Is there a gap in a four-state chain with the moves 01 ↔ 10, 03 ↔ 12 ↔ 30 and 23 ↔ 32?

Each site of an infinite chain has the states |0⟩, |1⟩, |2⟩, |3⟩, and H = Σhᵢ, where hᵢ acts on 2 consecutive sites as P₁ + P₂ + P₃ + 2P₄, with orthogonal projectors on
P₁: 2|01⟩ − |10⟩
P₂: 3|03⟩ − |12⟩ + |30⟩
P₃: 2|23⟩ + |32⟩
P₄: |22⟩
Bound Δ, the infimum of the positive spectrum over all finite defects and domain walls between zero-energy states.

All bounds are rounded outwards (lower ones down, upper ones up). The percentage width comes from the printed bounds, as does the percentage after “at least”, which is rounded down.

The moves conserve the counts N(1) − N(2) and N(1) + N(3). Up to period 3, the repeating patterns on which no term acts are 0, 1, 3, 02, 13, 002, 113 and 133.

Upper bounds. H maps a finite defect in such patterns only to other shapes and positions of it, and any positive level among these is at least Δ (z is the Bloch phase per step, tried at ±1). A search of hundreds of defects for low levels gave this example:
- …000 1 000… only hops, in steps of 1. On it 5H = 5 − 2z − 2z⁻¹. At z = 1 this is 1/5.

On 3 sites, h₁+h₂ splits the strings on which it acts into connected classes. Those with the lowest nonzero levels are:
001 010 100 (and 2 more with this spectrum): [[4,−2,0], [−2,5,−2], [0,−2,1]]/5, eigenvalues 0, 3/5, 7/5
003 012 030 102 120 300 (and 1 more with this spectrum): [[45,−15,15,0,0,0], [−15,49,−5,−22,0,0], [15,−5,50,0,−15,15], [0,−22,0,11,0,0], [0,0,−15,0,5,−5], [0,0,15,0,−5,5]]/55, characteristic polynomial x³(x − 1)(605x² − 1210x + 516), eigenvalues 0 (×3), (55 − √445)/55, 1, (55 + √445)/55
013 103 112 130: [[44,−22,0,0], [−22,56,−15,15], [0,−15,5,−5], [0,15,−5,5]]/55, characteristic polynomial x²(55x² − 110x + 46), eigenvalues 0 (×2), (55 − 3√55)/55, (55 + 3√55)/55
023 032 122 302: [[44,22,0,0], [22,56,−15,15], [0,−15,115,−5], [0,15,−5,5]]/55, characteristic polynomial x(55x³ − 220x² + 256x − 82), eigenvalues 0, 0.529, 1.30, 2.18
031 121 301 310 (and 1 more with this spectrum): [[45,−15,15,0], [−15,5,−5,0], [15,−5,49,−22], [0,0,−22,11]]/55, characteristic polynomial x²(55x² − 110x + 51), eigenvalues 0 (×2), (55 − 2√55)/55, (55 + 2√55)/55
223 232 322: [[14,2,0], [2,5,2], [0,2,11]]/5, characteristic polynomial 25x³ − 150x² + 271x − 134, eigenvalues 0.805, 2.30, 2.90

A short certificate, checked exactly, is M = {h₁,h₂} + ΣᵢΣ_P aᵢ(P) g(P) Pᵢ ≥ 0, where h = Σg(P) P:
projector | g | a₁, a₂ | g − Σa
P₁ | 1 | 0.47, 0.35 | 0.18
P₂ | 1 | 0.45, 0.37 | 0.18
P₃ | 1 | 0.35, 0.47 | 0.18
P₄ | 2 | 0.01, 1.81 | 0.18
The anticommutators have total weight 1 at distance 1, as in H², and farther terms commute and have products ≥ 0. So the translates of M add up to at most H² − 0.18H, and Δ ≥ 0.18.

Lower bounds. Let εₘ be the least nonzero level of m consecutive terms with open ends. Terms more than 1 apart commute, so their products are ≥ 0, and ‖h‖ ≤ 2. Squaring the block and adding its translates, as Knabe did, then gives Δ ≥ (mεₘ − 2)/(m − 1), which no length below makes positive. Gosset and Mozgunov's weights j(m + 1 − j) on the terms give (35/32)(ε₅ − 2/7) at m = 5. More flexibly, a semidefinite program makes Σᵢⱼhᵢhⱼ/(m − |i − j|) − γΣhᵢ/m + Y⊗1 − 1⊗Y ≥ 0 on the block, where Y acts on the excited states of m − 1 terms, within each class of strings that they connect. Over all translates Y cancels and only distant products are missing, so H² ≥ γH and Δ ≥ γ.
m | largest matrix | εₘ ≥ | in the class of | Gosset–Mozgunov | unknowns in Y | γ | seconds
2 | 6 | 0.5289 | 023 | none | 4 | 0.1915 | 0.07
3 | 20 | 0.3922 | 0033 | none | 48 | 0.199999 | 0.3
4 | 50 | 0.3266 | 00133 | none | – | not run | 0.1
5 | 175 | 0.2902 | 001133 | 0.00490 | – | not run | 0.4

What mattered at m = 3. Each version of that inequality is limited by a worst block state (uncertified), whose products at distance 0, 1, … add up to about the best γ, in units of its energy. With Y = 0 it has 21, 53, 26% of its energy on successive terms, whereas Y forces equal shares.
version | % of its energy in the leading parts of h | products by distance | γ
Y = 0 | P₂: 54, P₁: 20, P₃: 20, P₄: 6 | 1.0545, −0.9892, 0.0072 | 0.0724
no products beyond distance 1 | P₃: 47, P₁: 41, P₂: 12, P₄: <1 | 1.006, −0.812 | 0.1939
full | P₁: 70, P₃: 30 | 1.000, −0.800, ≈0 | 0.199999

So 0.199999 ≤ Δ ≤ 1/5, a width of under 0.001% of the upper bound. The level ε₅ exceeds Δ by at least 45%.